Turning an unconverged T2′ solve into a rigorous bound

Example 1: gallane with its Ga–H4 bond stretched to 2.60 Å, in 6-31G*

Gallane (GaH₃, SMILES [GaH3]), with its Ga–H4 bond stretched from 1.57 to 2.60 Å. Its nuclei are fixed at these points, in Å:
Ga 0 0 −0.03
H2 0 −1.357 −0.814
H3 0 1.357 −0.814
H4 0 0 2.57
We keep 6 electrons in 24 localized RHF/6-31G* orbitals, and freeze 28 core electrons. Filled in Hartree–Fock: 1 = σ(Ga–H2), 2 = σ(Ga–H3), 3 = σ(Ga–H4). Empty: 4 = px(Ga), 5 = σ*(Ga–H2), 6 = σ*(Ga–H3), 7 = σ*(Ga–H4). Outer (empty, and beyond the valence shells): 8–21 = s, px, py, pz, dxy, dyz, dz², dxz, dx²−y², dxy′, dyz′, dz²′, dxz′, dx²−y²′ on Ga; 22 = s on H2; 23 = s on H3; 24 = s on H4.

H is the Hamiltonian in these orbitals, defined by its integrals rounded to doubles, and E₀ is its lowest singlet energy, in this finite basis and not the continuum. Energies are in millihartree, measured from the Hartree–Fock energy, rounded to −1924.57572 hartree. Hartree–Fock means the solution that our iterations reach, which need not be the lowest. Bounds are proved, rounding errors included, and other numbers are only computed. The bounds are rounded outwards, and the windows between them come from the printed numbers. A solve can stop short of its optimum, usually by under 0.1 millihartree, so two solves of the same program can differ slightly.

A lower bound L comes from a semidefinite program that writes H − L as a sum of squares, plus terms that vanish at this electron number and spin. The P, Q and G conditions supply the squares O†O in which O is a sum of terms a_p a_q (P), of terms a†_p a†_q (Q), or of terms a†_p a_q and a constant (G). The T2′ condition supplies (C + u)†(C + u) + (C + v)(C + v)†, whose three-body parts cancel. Here C is a sum of cubic terms a†_p a_q a_r, and u and v are sums of single annihilators. We use the doublet part of T2′, in which C has spin ½ and is a sum of terms E_pq a_r, where E_pq = a†_p↑ a_q↑ + a†_p↓ a_q↓. The dual program minimizes the energy over one- and two-electron density matrices that give the vanishing terms a zero mean and no allowed square a negative one. No real state need have these relaxed density matrices.

An upper bound comes from a trial state, for which we try two or more choices of orbitals and starting point, suggested by a rough solve with T2′, and keep the most promising. Apart from the bound, we compute the state's second-order perturbation correction, from a random sample of its terms if there are too many to sum.

A selected-CI trial state of about 200,000 determinants in natural orbitals gives E₀ ≤ −98.28, and second-order perturbation theory would lower its energy by less than 0.01. P, Q and G give E₀ ≥ −110.16, so the window between the bounds is 11.88 wide.

An iterative solver never satisfies the identity exactly. Any coefficients prove some bound. Subtract the Q, G and T2′ squares and the vanishing terms from H, choosing the latter so that no one-electron part is left. What remains is a constant c plus a sum over pairs of electrons of one two-electron operator K, which in an exact certificate would be the Gram matrix of the P squares. Each pair contributes at least K's lowest eigenvalue λ for its spin. A singlet of N = 6 electrons has N(N + 2)/8 = 6 singlet pairs and 3N(N − 2)/8 = 9 triplet pairs. So E₀ ≥ c + 6 λ(singlet) + 9 λ(triplet). In the tables we round c and each λ down, and work out that bound from them.

We add T2′, and solve with an augmented Lagrangian method that works on the squares' coefficients directly. It penalizes the identity's squared error, its Lagrange multipliers are the density matrices, and each step is one quasi-Newton update. We stop after various numbers of steps. The energy of the density matrices is no bound, as they aren't yet feasible or optimal.
steps | energy of the density matrices | c | λ(singlet) | λ(triplet) | E₀ ≥
20 | −86.3 | −299.396 | −112 | −17.1 | −1125.30
45 | −94.3 | −161.827 | −41.6 | −5.96 | −465.07
75 | −98.3 | −106.658 | −11.3 | −1.51 | −188.05
115 | −99.5 | −99.155 | −2.91 | −0.674 | −122.69
165 | −99.7 | −98.856 | −1.66 | −0.555 | −113.82
225 | −99.5 | −98.983 | −1.72 | −0.394 | −112.85
380 | −98.9 | −98.643 | −1.71 | −0.275 | −111.38
620 | −98.6 | −98.622 | −0.303 | −0.0134 | −100.57

Look at step 165, where the eigenvalues cost about 6·1.66 + 9·0.555 = 15.0. That assumes that every pair sits in K's lowest eigenvector. Here are its three lowest for each spin, with their largest components on pairs of orbitals, and the number of pairs that the trial state has in each.
spin | eigenvalue | largest components | pairs in the trial state
singlet | −1.66 | 0.47 (7,4) − 0.40 (15,7) + 0.30 (6,4) | 0.000
singlet | −1.20 | 0.29 (18,7) + 0.29 (24,7) − 0.24 (16,5) | 0.000
singlet | −1.14 | 0.31 (19,10) + 0.26 (19,5) + 0.24 (18,8) | 0.000
triplet | −0.555 | 0.71 (17,3) + 0.69 (12,3) − 0.04 (17,16) | 0.005
triplet | −0.370 | 0.30 (16,4) + 0.27 (19,4) − 0.27 (8,4) | 0.000
triplet | −0.310 | 0.29 (15,10) + 0.25 (15,6) + 0.23 (10,4) | 0.000

One remedy bounds the remainder with P, Q and G in place of P alone. We hold that step's T2′ squares fixed, multiply their sum by a factor θ, and solve the cheaper program for the other squares. Taking θ below 1 leaves a share of H to absorb the error. For an exact certificate it would cost at most (1 − θ) times the gain of T2′ over P, Q and G.
θ | E₀ ≥ | window
1 | no convergence | –
0.99 | −98.89 | 0.61
0.98 | −98.96 | 0.68
0.97 | −99.04 | 0.76
0.8 | −100.71 | 2.43

Another remedy repairs the identity. From step 165 we stop optimizing the bound, and only minimize the identity's squared error over the coefficients of all the squares.
repair steps | c | λ(singlet) | λ(triplet) | E₀ ≥
2 | −98.747 | −0.723 | −0.230 | −105.16
5 | −98.951 | −0.146 | −0.0129 | −99.95
10 | −98.825 | −0.0102 | −0.0025 | −98.91
20 | −98.806 | −0.0002 | −0.0001 | −98.81

Such a direct repair can cost the bound more than it needs to. A gradual one first goes on optimizing with the density matrices held fixed, while it raises the penalty on the error in three stages of 40 steps. Here are both, from each stop. From the 30th repair step on we check the bound now and then, until the error is negligible or we reach 300 steps, and give the best.
steps | E₀ ≥, after a direct repair | after a gradual one
20 | −126.51 | −99.42
45 | −104.48 | −99.03
75 | −99.41 | −98.91
115 | −98.89 | −98.83
165 | −98.81 | −98.76
225 | −98.74 | −98.71
380 | −98.66 | −98.66
620 | −98.64 | −98.64
A converged solve gives E₀ ≥ −98.63, a window of 0.35.

Example 2: the sulfonium ion with its S–H4 bond stretched to 2.80 Å, in cc-pVDZ

The definitions and methods carry over from above, with every symbol now referring to this example.

The sulfonium ion (H₃S⁺, SMILES [SH3+]), with its S–H4 bond stretched from 1.36 to 2.80 Å. Its nuclei are fixed at these points, in Å:
S −0.094 0.14 0
H2 −0.506 −0.69 0.989
H3 −0.506 −0.69 −0.989
H4 2.521 −0.859 0
We keep 8 electrons in 28 localized RHF/cc-pVDZ orbitals, and freeze 10 core electrons. Filled in Hartree–Fock: 1 = sp(S), 2 = σ(S–H2), 3 = σ(S–H3), 4 = σ(S–H4). Empty: 5 = σ*(S–H2), 6 = σ*(S–H3), 7 = σ*(S–H4). Outer (empty, and beyond the valence shells): 8–16 = s, px, py, pz, dxy, dyz, dz², dxz, dx²−y² on S; 17–20 = s, px, py, pz on H2; 21–24 = s, px, py, pz on H3; 25–28 = s, px, py, pz on H4.

Energies are in millihartree, measured from the Hartree–Fock energy, rounded to −398.78876 hartree.

A selected-CI trial state of about 500,000 determinants in natural orbitals gives E₀ ≤ −226.6, and second-order perturbation theory would lower its energy by 0.14. P, Q and G give E₀ ≥ −269.9, so the window between the bounds is 43.3 wide.

A singlet of N = 8 electrons has N(N + 2)/8 = 10 singlet pairs and 3N(N − 2)/8 = 18 triplet pairs. So E₀ ≥ c + 10 λ(singlet) + 18 λ(triplet).

We add T2′, and solve with an augmented Lagrangian method that works on the squares' coefficients directly. We stop after various numbers of steps.
steps | energy of the density matrices | c | λ(singlet) | λ(triplet) | E₀ ≥
20 | −191.6 | −706.69 | −64.6 | −18.2 | −1680.3
45 | −208.8 | −276.95 | −51.3 | −6.08 | −899.4
75 | −223.7 | −237.53 | −23.3 | −1.95 | −505.7
115 | −229.2 | −229.59 | −2.98 | −0.448 | −267.5
165 | −230.6 | −228.48 | −1.80 | −0.437 | −254.4
225 | −229.8 | −228.70 | −0.740 | −0.354 | −242.5
380 | −229.3 | −227.92 | −1.58 | −0.762 | −257.5
620 | −228.5 | −228.82 | −4.95 | −1.62 | −307.5
860 | −228.4 | −228.20 | −0.974 | −0.480 | −246.6

Look at step 165, where the eigenvalues cost about 10·1.80 + 18·0.437 = 25.9.
spin | eigenvalue | largest components | pairs in the trial state
singlet | −1.80 | 0.38 (27,4) − 0.21 (28,1) + 0.20 (27,7) | 0.001
singlet | −1.70 | 0.17 (28,4) − 0.17 (22,8) + 0.17 (24,15) | 0.000
singlet | −1.55 | 0.31 (26,8) − 0.20 (24,8) − 0.18 (26,9) | 0.000
triplet | −0.437 | 0.75 (28,1) + 0.17 (26,1) + 0.14 (27,2) | 0.001
triplet | −0.413 | 0.33 (26,4) − 0.28 (27,3) − 0.28 (27,2) | 0.001
triplet | −0.362 | 0.27 (26,1) + 0.26 (28,14) − 0.23 (26,2) | 0.002

One remedy bounds the remainder with P, Q and G in place of P alone.
θ | E₀ ≥ | window
1 | −229.8 | 3.2
0.995 | −229.2 | 2.6
0.98 | −229.5 | 2.9
0.9 | −232.2 | 5.6
0.8 | −236.0 | 9.4

Another remedy repairs the identity. From step 165 we stop optimizing the bound, and only minimize the identity's squared error over the coefficients of all the squares.
repair steps | c | λ(singlet) | λ(triplet) | E₀ ≥
2 | −228.58 | −0.486 | −0.106 | −235.4
5 | −228.62 | −0.332 | −0.0482 | −232.9
10 | −228.83 | −0.0688 | −0.0083 | −229.7
20 | −228.85 | −0.0024 | −0.0003 | −228.9
40 | −228.85 | −0.0001 | −0.0001 | −228.9

steps | E₀ ≥, after a direct repair | after a gradual one
20 | −341.6 | −230.3
45 | −262.1 | −229.6
75 | −233.8 | −229.3
115 | −229.3 | −229.0
165 | −228.9 | −228.8
225 | −228.8 | −228.7
380 | −228.5 | −228.5
620 | −228.4 | −228.4
860 | −228.4 | −228.4
A converged solve gives E₀ ≥ −228.4, a window of 1.8.

Example 3: housane with its C5–H13 bond stretched to 1.65 Å, in the valence orbitals of 6-31G

The definitions and methods carry over from above, with every symbol now referring to this example.

Housane (C₅H₈, SMILES C1CC2CC12, with its heavy atoms numbered from the left), with its C5–H13 bond stretched from 1.08 to 1.65 Å. Its nuclei are fixed at these points, in Å:
C1 −0.157 −0.767 −1.004
C2 −0.129 0.776 −1.016
C3 0.437 0.758 0.398
C4 −0.51 0.029 1.298
C5 0.41 −0.748 0.409
H6 −1.141 −1.227 −1.102
H7 0.516 −1.21 −1.734
H8 −1.095 1.271 −1.122
H9 0.56 1.183 −1.753
H10 1.183 1.442 0.769
H11 −0.272 0.033 2.352
H12 −1.569 0.047 1.087
H13 1.513 −1.827 0.995
We keep 28 electrons in 28 localized RHF/6-31G valence orbitals, freeze 10 core electrons and leave out everything beyond the span of the intrinsic atomic orbitals (built on a minimal ANO-RCC basis). Filled in Hartree–Fock: 1 = σ(C1–C2), 2 = σ(C1–C5), 3 = σ(C1–H6), 4 = σ(C1–H7), 5 = σ(C2–C3), 6 = σ(C2–H8), 7 = σ(C2–H9), 8 = σ(C3–C4), 9 = σ(C3–C5), 10 = σ(C3–H10), 11 = σ(C4–C5), 12 = σ(C4–H11), 13 = σ(C4–H12), 14 = σ(C5–H13). Empty: 15 = σ*(C1–C2), 16 = σ*(C1–C5), 17 = σ*(C1–H6), 18 = σ*(C1–H7), 19 = σ*(C2–C3), 20 = σ*(C2–H8), 21 = σ*(C2–H9), 22 = σ*(C3–C4), 23 = σ*(C3–C5), 24 = σ*(C3–H10), 25 = σ*(C4–C5), 26 = σ*(C4–H11), 27 = σ*(C4–H12), 28 = σ*(C5–H13).

Energies are in millihartree, measured from the Hartree–Fock energy, rounded to −193.74223 hartree.

A selected-CI trial state of about 2 million determinants in localized orbitals gives E₀ ≤ −351.7, and second-order perturbation theory would lower its energy by 2.6. P, Q and G give E₀ ≥ −506.5, so the window between the bounds is 154.8 wide.

A singlet of N = 28 electrons has N(N + 2)/8 = 105 singlet pairs and 3N(N − 2)/8 = 273 triplet pairs. So E₀ ≥ c + 105 λ(singlet) + 273 λ(triplet).

We add T2′, and solve with an augmented Lagrangian method that works on the squares' coefficients directly. We stop after various numbers of steps.
steps | energy of the density matrices | c | λ(singlet) | λ(triplet) | E₀ ≥
20 | −348.9 | −1480.62 | −22.8 | −13.6 | −7587.5
45 | −363.2 | −539.22 | −17.8 | −2.53 | −3099.0
75 | −360.5 | −366.85 | −5.08 | −1.01 | −1176.0
115 | −361.1 | −353.77 | −1.01 | −0.391 | −566.6
165 | −359.5 | −359.87 | −0.557 | −0.244 | −485.0
225 | −359.2 | −358.36 | −0.270 | −0.112 | −417.3
380 | −358.7 | −358.78 | −0.0094 | −0.0040 | −360.9

Look at step 75, where the eigenvalues cost about 105·5.08 + 273·1.01 = 809.1.
spin | eigenvalue | largest components | pairs in the trial state
singlet | −5.08 | 0.91 (14,14) − 0.28 (28,28) + 0.12 (14,8) | 0.95
singlet | −1.78 | 0.68 (28,23) − 0.45 (28,25) − 0.27 (28,22) | 0.039
singlet | −1.67 | 0.93 (4,4) + 0.13 (2,2) + 0.12 (3,3) | 0.95
triplet | −1.01 | 0.91 (28,18) − 0.28 (28,4) + 0.15 (28,17) | 0.029
triplet | −0.949 | 0.71 (28,17) + 0.45 (28,16) + 0.35 (28,4) | 0.047
triplet | −0.916 | 0.68 (28,16) − 0.56 (28,17) + 0.23 (28,2) | 0.038

One remedy bounds the remainder with P, Q and G in place of P alone.
θ | E₀ ≥ | window
1 | −396.4 | 44.7
0.99 | −365.1 | 13.4
0.98 | −363.3 | 11.6
0.97 | −363.7 | 12.0
0.8 | −384.8 | 33.1

Another remedy repairs the identity. From step 75 we stop optimizing the bound, and only minimize the identity's squared error over the coefficients of all the squares.
repair steps | c | λ(singlet) | λ(triplet) | E₀ ≥
2 | −363.51 | −2.16 | −0.353 | −686.7
5 | −360.31 | −0.703 | −0.104 | −462.6
10 | −359.16 | −0.0241 | −0.0093 | −364.3
20 | −359.26 | −0.0004 | −0.0001 | −359.4
40 | −359.27 | −0.0001 | −0.0001 | −359.4

steps | E₀ ≥, after a direct repair | after a gradual one
20 | −400.1 | −360.1
45 | −361.2 | −359.3
75 | −359.3 | −359.0
115 | −359.0 | −358.9
165 | −358.9 | −358.8
225 | −358.8 | −358.8
380 | −358.8 | −358.8
A converged solve gives E₀ ≥ −358.8, a window of 7.1.

Example 4: 2-azabutadiene with its C1–H6 bond stretched to 1.25 Å, in the valence orbitals of 6-31G

The definitions and methods carry over from above, with every symbol now referring to this example.

2-azabutadiene (C₃H₅N, SMILES C=CN=C, with its heavy atoms numbered from the left), with its C1–H6 bond stretched from 1.08 to 1.25 Å. Its nuclei are fixed at these points, in Å:
C1 −0.064 −0.463 −1.496
C2 0.127 0.541 −0.646
N −0.224 0.527 0.683
C4 0.105 −0.372 1.492
H5 0.117 −0.352 −2.549
H6 −0.523 −1.56 −1.11
H7 0.468 1.512 −0.981
H8 −0.278 −0.319 2.502
H9 0.774 −1.203 1.255
We keep 22 electrons in 21 localized RHF/6-31G valence orbitals, freeze 8 core electrons and leave out everything beyond the span of the intrinsic atomic orbitals (built on a minimal ANO-RCC basis). Filled in Hartree–Fock: 1 = σ(C1–C2), 2 = π(C1–C2), 3 = σ(C1–H5), 4 = σ(C1–H6), 5 = σ(C2–N), 6 = σ(C2–H7), 7 = sp(N), 8 = σ(N–C4), 9 = π(N–C4), 10 = σ(C4–H8), 11 = σ(C4–H9). Empty: 12 = σ*(C1–C2), 13 = π*(C1–C2), 14 = σ*(C1–H5), 15 = σ*(C1–H6), 16 = σ*(C2–N), 17 = σ*(C2–H7), 18 = σ*(N–C4), 19 = π*(N–C4), 20 = σ*(C4–H8), 21 = σ*(C4–H9).

Energies are in millihartree, measured from the Hartree–Fock energy, rounded to −170.81246 hartree.

A selected-CI trial state of about 2 million determinants in localized orbitals gives E₀ ≤ −279.6, and second-order perturbation theory would lower its energy by 0.52. P, Q and G give E₀ ≥ −379.3, so the window between the bounds is 99.7 wide.

A singlet of N = 22 electrons has N(N + 2)/8 = 66 singlet pairs and 3N(N − 2)/8 = 165 triplet pairs. So E₀ ≥ c + 66 λ(singlet) + 165 λ(triplet).

We add T2′, and solve with an augmented Lagrangian method that works on the squares' coefficients directly. We stop after various numbers of steps.
steps | energy of the density matrices | c | λ(singlet) | λ(triplet) | E₀ ≥
20 | −273.7 | −1105.07 | −33.6 | −18.0 | −6292.7
45 | −281.5 | −419.33 | −13.0 | −3.55 | −1863.1
75 | −283.4 | −292.86 | −1.76 | −0.599 | −507.9
115 | −284.5 | −276.71 | −1.33 | −0.491 | −445.6
165 | −283.4 | −282.27 | −0.672 | −0.274 | −371.9
225 | −283.1 | −283.80 | −0.243 | −0.0972 | −315.9
380 | −283.0 | −283.11 | −0.0198 | −0.0101 | −286.1

Look at step 75, where the eigenvalues cost about 66·1.76 + 165·0.599 = 215.0.
spin | eigenvalue | largest components | pairs in the trial state
singlet | −1.76 | 0.67 (13,13) − 0.40 (2,2) − 0.37 (19,19) | 0.33
singlet | −1.69 | 0.57 (19,19) − 0.56 (9,9) − 0.24 (2,2) | 0.56
singlet | −1.33 | 0.48 (11,6) − 0.30 (11,5) + 0.29 (10,3) | 0.87
triplet | −0.599 | 0.52 (19,7) − 0.36 (9,7) + 0.21 (15,11) | 0.67
triplet | −0.569 | 0.41 (13,1) − 0.40 (13,6) − 0.38 (19,1) | 0.43
triplet | −0.536 | 0.48 (19,1) − 0.48 (19,15) − 0.31 (13,6) | 0.22

One remedy bounds the remainder with P, Q and G in place of P alone.
θ | E₀ ≥ | window
1 | −308.0 | 28.4
0.99 | −286.9 | 7.3
0.98 | −285.9 | 6.3
0.95 | −287.5 | 7.9
0.9 | −291.4 | 11.8

Another remedy repairs the identity. From step 75 we stop optimizing the bound, and only minimize the identity's squared error over the coefficients of all the squares.
repair steps | c | λ(singlet) | λ(triplet) | E₀ ≥
2 | −287.03 | −1.12 | −0.304 | −411.2
5 | −284.17 | −0.317 | −0.0989 | −321.5
10 | −283.48 | −0.0383 | −0.0118 | −288.0
20 | −283.50 | −0.0009 | −0.0005 | −283.7
40 | −283.50 | −0.0001 | −0.0001 | −283.6

steps | E₀ ≥, after a direct repair | after a gradual one
20 | −314.5 | −284.2
45 | −285.5 | −283.6
75 | −283.5 | −283.3
115 | −283.3 | −283.2
165 | −283.1 | −283.1
225 | −283.1 | −283.1
380 | −283.1 | −283.1
A converged solve gives E₀ ≥ −283.1, a window of 3.5.

Example 5: bromoethane with its C1–C2 bond stretched to 3.70 Å, in 6-31G

The definitions and methods carry over from above, with every symbol now referring to this example.

Bromoethane (C₂H₅Br, SMILES CCBr, with its heavy atoms numbered from the left), with its C1–C2 bond stretched from 1.51 to 3.70 Å. Its nuclei are fixed at these points, in Å:
C1 −1.708 3.316 0
C2 0.963 0.756 0
Br 0.207 −1.052 0
H4 −2.337 3.218 0.883
H5 −2.337 3.218 −0.883
H6 −1.259 4.307 0
H7 1.586 0.819 0.891
H8 1.586 0.819 −0.891
We keep 20 electrons in 39 localized RHF/6-31G orbitals, and freeze 32 core electrons. Filled in Hartree–Fock: 1 = σ(C1–C2), 2 = σ(C1–H4), 3 = σ(C1–H5), 4 = σ(C1–H6), 5 = σ(C2–Br), 6 = σ(C2–H7), 7 = σ(C2–H8), 8 = s(Br), 9 = pz(Br), 10 = p(Br). Empty: 11 = σ*(C1–C2), 12 = σ*(C1–H4), 13 = σ*(C1–H5), 14 = σ*(C1–H6), 15 = σ*(C2–Br), 16 = σ*(C2–H7), 17 = σ*(C2–H8). Outer (empty, and beyond the valence shells): 18–21 = s, px, py, pz on C1; 22–25 = s, px, py, pz on C2; 26–34 = s, px, py, pz, dxy, dyz, dz², dxz, dx²−y² on Br; 35 = s on H4; 36 = s on H5; 37 = s on H6; 38 = s on H7; 39 = s on H8.

Energies are in millihartree, measured from the Hartree–Fock energy, rounded to −2650.37644 hartree.

A selected-CI trial state of about 2 million determinants in natural orbitals gives E₀ ≤ −384.4, and second-order perturbation theory would lower its energy by 4.4. P, Q and G give E₀ ≥ −465.8, so the window between the bounds is 81.4 wide.

A singlet of N = 20 electrons has N(N + 2)/8 = 55 singlet pairs and 3N(N − 2)/8 = 135 triplet pairs. So E₀ ≥ c + 55 λ(singlet) + 135 λ(triplet).

We add T2′, and solve with an augmented Lagrangian method that works on the squares' coefficients directly. We stop after various numbers of steps.
steps | energy of the density matrices | c | λ(singlet) | λ(triplet) | E₀ ≥
20 | −330.7 | −1054.65 | −70.3 | −18.1 | −7364.7
45 | −341.3 | −536.24 | −42.0 | −5.65 | −3609.0
75 | −377.5 | −417.39 | −19.8 | −2.76 | −1879.0
115 | −394.9 | −405.39 | −5.94 | −0.968 | −862.8
165 | −400.7 | −391.06 | −1.29 | −0.673 | −552.9
225 | −391.2 | −393.01 | −0.957 | −0.495 | −512.5
380 | −388.7 | −392.78 | −0.684 | −0.498 | −497.7
620 | −393.4 | −387.29 | −1.09 | −0.266 | −483.2
860 | −392.2 | −392.13 | −0.414 | −0.122 | −431.4

Look at step 115, where the eigenvalues cost about 55·5.94 + 135·0.968 = 457.4.
spin | eigenvalue | largest components | pairs in the trial state
singlet | −5.94 | 0.72 (11,11) − 0.30 (1,1) + 0.21 (14,11) | 0.65
singlet | −1.63 | 0.51 (11,2) + 0.51 (11,4) + 0.49 (11,3) | 0.36
singlet | −1.59 | 0.25 (24,20) + 0.20 (21,13) − 0.19 (24,19) | 0.034
triplet | −0.968 | 0.50 (24,9) + 0.45 (19,9) − 0.45 (20,9) | 0.13
triplet | −0.865 | 0.62 (11,3) + 0.51 (13,11) − 0.17 (10,3) | 0.67
triplet | −0.851 | 0.64 (11,2) + 0.46 (12,11) − 0.27 (14,11) | 0.73

One remedy bounds the remainder with P, Q and G in place of P alone.
θ | E₀ ≥ | window
1 | −429.1 | 44.7
0.99 | −410.2 | 25.8
0.98 | −408.5 | 24.1
0.9 | −406.2 | 21.8
0.8 | −409.8 | 25.4

Another remedy repairs the identity. From step 115 we stop optimizing the bound, and only minimize the identity's squared error over the coefficients of all the squares.
repair steps | c | λ(singlet) | λ(triplet) | E₀ ≥
2 | −398.24 | −5.72 | −0.641 | −799.4
5 | −392.07 | −4.12 | −0.460 | −680.8
10 | −393.94 | −1.06 | −0.122 | −468.8
20 | −395.24 | −0.0238 | −0.0165 | −398.8
40 | −395.18 | −0.0004 | −0.0002 | −395.3
80 | −395.18 | −0.0001 | −0.0001 | −395.2

steps | E₀ ≥, after a direct repair | after a gradual one
20 | −588.3 | −402.0
45 | −453.2 | −395.4
75 | −411.3 | −394.4
115 | −395.2 | −393.6
165 | −393.2 | −392.9
225 | −392.9 | −392.6
380 | −392.2 | −392.2
620 | −392.0 | −392.0
860 | −391.9 | −391.9
A converged solve gives E₀ ≥ −392.0, a window of 7.6.

Example 6: methylhydrazine with its C–N2 bond stretched to 1.85 Å, in the valence orbitals of 6-31G

The definitions and methods carry over from above, with every symbol now referring to this example.

Methylhydrazine (CH₆N₂, SMILES CNN, with its heavy atoms numbered from the left), with its C–N2 bond stretched from 1.45 to 1.85 Å. Its nuclei are fixed at these points, in Å:
C −0.039 0.389 −1.385
N2 0.154 −0.643 0.139
N3 −0.02 0.064 1.354
H4 0.756 1.137 −1.403
H5 −1.008 0.909 −1.442
H6 0.068 −0.254 −2.256
H7 −0.523 −1.402 0.137
H8 −0.818 0.708 1.313
H9 0.817 0.618 1.517
We keep 20 electrons in 18 localized RHF/6-31G valence orbitals, freeze 6 core electrons and leave out everything beyond the span of the intrinsic atomic orbitals (built on a minimal ANO-RCC basis). Filled in Hartree–Fock: 1 = σ(C–N2), 2 = σ(C–H4), 3 = σ(C–H5), 4 = σ(C–H6), 5 = sp(N2), 6 = σ(N2–N3), 7 = σ(N2–H7), 8 = sp(N3), 9 = σ(N3–H8), 10 = σ(N3–H9). Empty: 11 = σ*(C–N2), 12 = σ*(C–H4), 13 = σ*(C–H5), 14 = σ*(C–H6), 15 = σ*(N2–N3), 16 = σ*(N2–H7), 17 = σ*(N3–H8), 18 = σ*(N3–H9).

Energies are in millihartree, measured from the Hartree–Fock energy, rounded to −150.07902 hartree.

A selected-CI trial state of about 1.9 million determinants in localized orbitals gives E₀ ≤ −211.5, and second-order perturbation theory would lower its energy by 0.06. P, Q and G give E₀ ≥ −270.4, so the window between the bounds is 58.9 wide.

A singlet of N = 20 electrons has N(N + 2)/8 = 55 singlet pairs and 3N(N − 2)/8 = 135 triplet pairs. So E₀ ≥ c + 55 λ(singlet) + 135 λ(triplet).

We add T2′, and solve with an augmented Lagrangian method that works on the squares' coefficients directly. We stop after various numbers of steps.
steps | energy of the density matrices | c | λ(singlet) | λ(triplet) | E₀ ≥
20 | −206.9 | −865.85 | −34.7 | −15.0 | −4799.4
45 | −213.6 | −329.00 | −11.9 | −2.52 | −1323.7
75 | −211.7 | −207.72 | −3.13 | −1.10 | −528.4
115 | −211.2 | −219.00 | −1.47 | −0.718 | −396.8
165 | −213.2 | −217.30 | −1.21 | −0.472 | −347.6
225 | −213.2 | −213.95 | −0.421 | −0.212 | −265.8
380 | −213.1 | −213.29 | −0.0872 | −0.0378 | −223.2

Look at step 75, where the eigenvalues cost about 55·3.13 + 135·1.10 = 320.6.
spin | eigenvalue | largest components | pairs in the trial state
singlet | −3.13 | 0.58 (8,5) + 0.40 (5,1) − 0.26 (8,1) | 0.88
singlet | −1.78 | 0.50 (11,11) − 0.40 (1,1) − 0.35 (11,1) | 0.52
singlet | −1.68 | 0.52 (5,5) + 0.44 (7,7) + 0.18 (15,5) | 0.76
triplet | −1.10 | 0.53 (11,3) − 0.49 (3,1) − 0.37 (13,1) | 1.00
triplet | −0.940 | 0.53 (11,2) − 0.44 (2,1) − 0.43 (12,1) | 0.88
triplet | −0.894 | 0.48 (11,7) − 0.30 (16,5) + 0.28 (15,1) | 0.54

One remedy bounds the remainder with P, Q and G in place of P alone.
θ | E₀ ≥ | window
1 | −223.2 | 11.7
0.995 | −215.9 | 4.4
0.99 | −215.3 | 3.8
0.9 | −218.3 | 6.8
0.8 | −223.4 | 11.9

Another remedy repairs the identity. From step 75 we stop optimizing the bound, and only minimize the identity's squared error over the coefficients of all the squares.
repair steps | c | λ(singlet) | λ(triplet) | E₀ ≥
2 | −213.63 | −1.88 | −0.401 | −371.2
5 | −214.04 | −0.454 | −0.110 | −253.9
10 | −213.32 | −0.0583 | −0.0259 | −220.1
20 | −213.49 | −0.0007 | −0.0002 | −213.6
40 | −213.49 | −0.0001 | −0.0001 | −213.6

steps | E₀ ≥, after a direct repair | after a gradual one
20 | −234.5 | −214.0
45 | −215.0 | −213.6
75 | −213.5 | −213.4
115 | −213.3 | −213.3
165 | −213.2 | −213.2
225 | −213.2 | −213.2
380 | −213.2 | −213.2
A converged solve gives E₀ ≥ −213.2, a window of 1.7.